⁶⁰Ni in the p3/2–f5/2–p1/2–g9/2 shell model with a surface delta force

⁶⁰Ni is modelled as four neutrons outside an inert ⁵⁶Ni core, in the finite basis of the orbits 1p3/2, 0f5/2, 1p1/2 and 0g9/2 at ε = 0, 0.8, 1.1 and 3.5 MeV. They interact only through the surface delta force −4πA δ(Ω₁₂), with all radial integrals set to 1 and A = 0.25 MeV. Bound the ground-state energy E, the lowest of 701 levels.

After allowing for any numerical error, bounds are rounded outwards (lower ones down, upper ones up). Gaps come from the printed numbers, and each set of other percentages is rounded to sum to 100%, counting any unlisted rest.

Some diagonal elements of the interaction V, in MeV:
p3/2–p3/2, J = 0, 2: −0.50, −0.10
p3/2–f5/2, J = 1…4: 0, −0.09, 0, −0.29
p3/2–p1/2, J = 1, 2: 0, −0.20
f5/2–f5/2, J = 0, 2, 4: −0.75, −0.17, −0.07
f5/2–p1/2, J = 2, 3: −0.30, 0
p1/2–p1/2, J = 0: −0.25
Between J = 0 pairs in p3/2, f5/2, p1/2, g9/2, V ≈ [−0.50, −0.61, −0.35, −0.79; −0.61, −0.75, −0.43, −0.97; −0.35, −0.43, −0.25, −0.56; −0.79, −0.97, −0.56, −1.25].

Average over all determinants of (p3/2)⁴. Pair counts times means of the unrounded V are 6·(−0.167) for p3/2–p3/2. With Σε = 0, this centroid, which E can't exceed, is about −1.00.

H is the sum over 6 pairs of V + (ε₁ + ε₂)/3, whose lowest eigenvalues are at least −1.801 (J = 0⁺), −0.571 (J = 2⁺), −0.083 (J = 4⁺) and 0.081 (J = 2⁺). So E ≥ 6·(−1.801) ≥ −10.81. By Yang's bound one pair state holds at most 4·20/(2·22) = 20/11 pairs, so filling the multiplets gives E ≥ (20/11)·(−1.801) + (46/11)·(−0.571) ≥ −5.67.

Minimizing ⟨H⟩ over two-body density matrices that obey necessary conditions gives a lower bound. Coupled to good angular momentum, the matrix has 65 entries. D, Q and G require ⟨O†O⟩ ≥ 0 for O = aa, a†a† and a†a, and T1 and T2 require ⟨O†O + OO†⟩ ≥ 0 for a†a†a† and a†a†a, in blocks labelled by the rank and parity of O. Where a row's optimum clearly violates a block not yet imposed, one is named.
conditions | blocks, largest size | E ≥ | gap | violated eigenvalue | time
D | 13, 6 | −10.805 | 324% | G(1⁺): −0.76 | 20 ms
DQ | 26, 6 | −10.805 | 324% | G(1⁺): −0.76 | 40 ms
DG | 29, 9 | −1.959 | 2.3% | T2(1/2⁻): −0.026 | 70 ms
DQG | 42, 9 | −1.959 | 2.3% | T2(1/2⁻): −0.026 | 80 ms
+T1 | 63, 16 | −1.959 | 2.3% | T2(1/2⁻): −0.026 | 0.2 s
+T2 | 88, 50 | −1.909 | 0.47% | – | 0.8 s
From above, Hartree–Fock (70 ms) gives −0.999, seniority 0 (9 states, 6 ms) gives −1.875 and diagonalization in the better parity sector (365 states, 20 ms) gives −1.896. So −1.909 ≤ E ≤ −1.896 MeV, with the lower bound from the +T2 row, whose own certificate isn't printed. Gaps to that upper bound are shares of 2.75 MeV, the depth of V's lowest eigenvalue.

In the trial state, the DQG certificate's squares make up its gap of 0.063 MeV (D 59%, G 41%). Of its 16 G blocks, these matter most. Listed, from unrounded values, are the lowest eigenvalue at the DQ optimum, the MeV lost if the block is dropped, its squares' value in the trial state, and the main transitions in its leading square.
block | eigenvalue | loss | value | transitions
(1⁺) | −0.76 | 0.75 | 0.01 | 98% g9/2→g9/2
(3⁺) | −0.76 | 0.071 | 0.01 | 97% g9/2→g9/2
(2⁺) | −0.58 | 0.011 | 0.01 | 58% f5/2→p3/2, 25% p1/2→p3/2, 9% p3/2→f5/2
(3⁻) | −0.30 | 0.010 | 0.001 | 72% g9/2→p3/2, 24% g9/2→f5/2

The orbits' occupations (uncertified), and the number of pairs in the fullest J = 0 state, with I the total spin:
optimum | p3/2 | f5/2 | p1/2 | g9/2 | pairs | ⟨I²⟩
DQ | 1.53 | 1.36 | 0.39 | 0.72 | 6.00 | −71.7
DQG | 2.91 | 0.80 | 0.17 | 0.12 | 1.42 | 0.0
+T1 | 2.91 | 0.80 | 0.17 | 0.12 | 1.42 | 0.0
+T2 | 2.89 | 0.81 | 0.18 | 0.12 | 1.43 | 0.05
Hartree–Fock | 4.00 | 0 | 0 | 0 | 1.00 | 0
seniority 0 | 2.85 | 0.85 | 0.18 | 0.12 | 1.45 | 0
diagonalization | 2.90 | 0.81 | 0.17 | 0.12 | 1.42 | 0

With ⟨H⟩ ≤ −1.89 added, the last rung proves that the lowest state has, on average, 2.62 to 3.15 nucleons in p3/2, 0.59 to 1.05 in f5/2, 0.09 to 0.29 in p1/2 and 0.07 to 0.18 in g9/2. So p3/2 holds at least 0.85 fewer than the 4 of simple filling.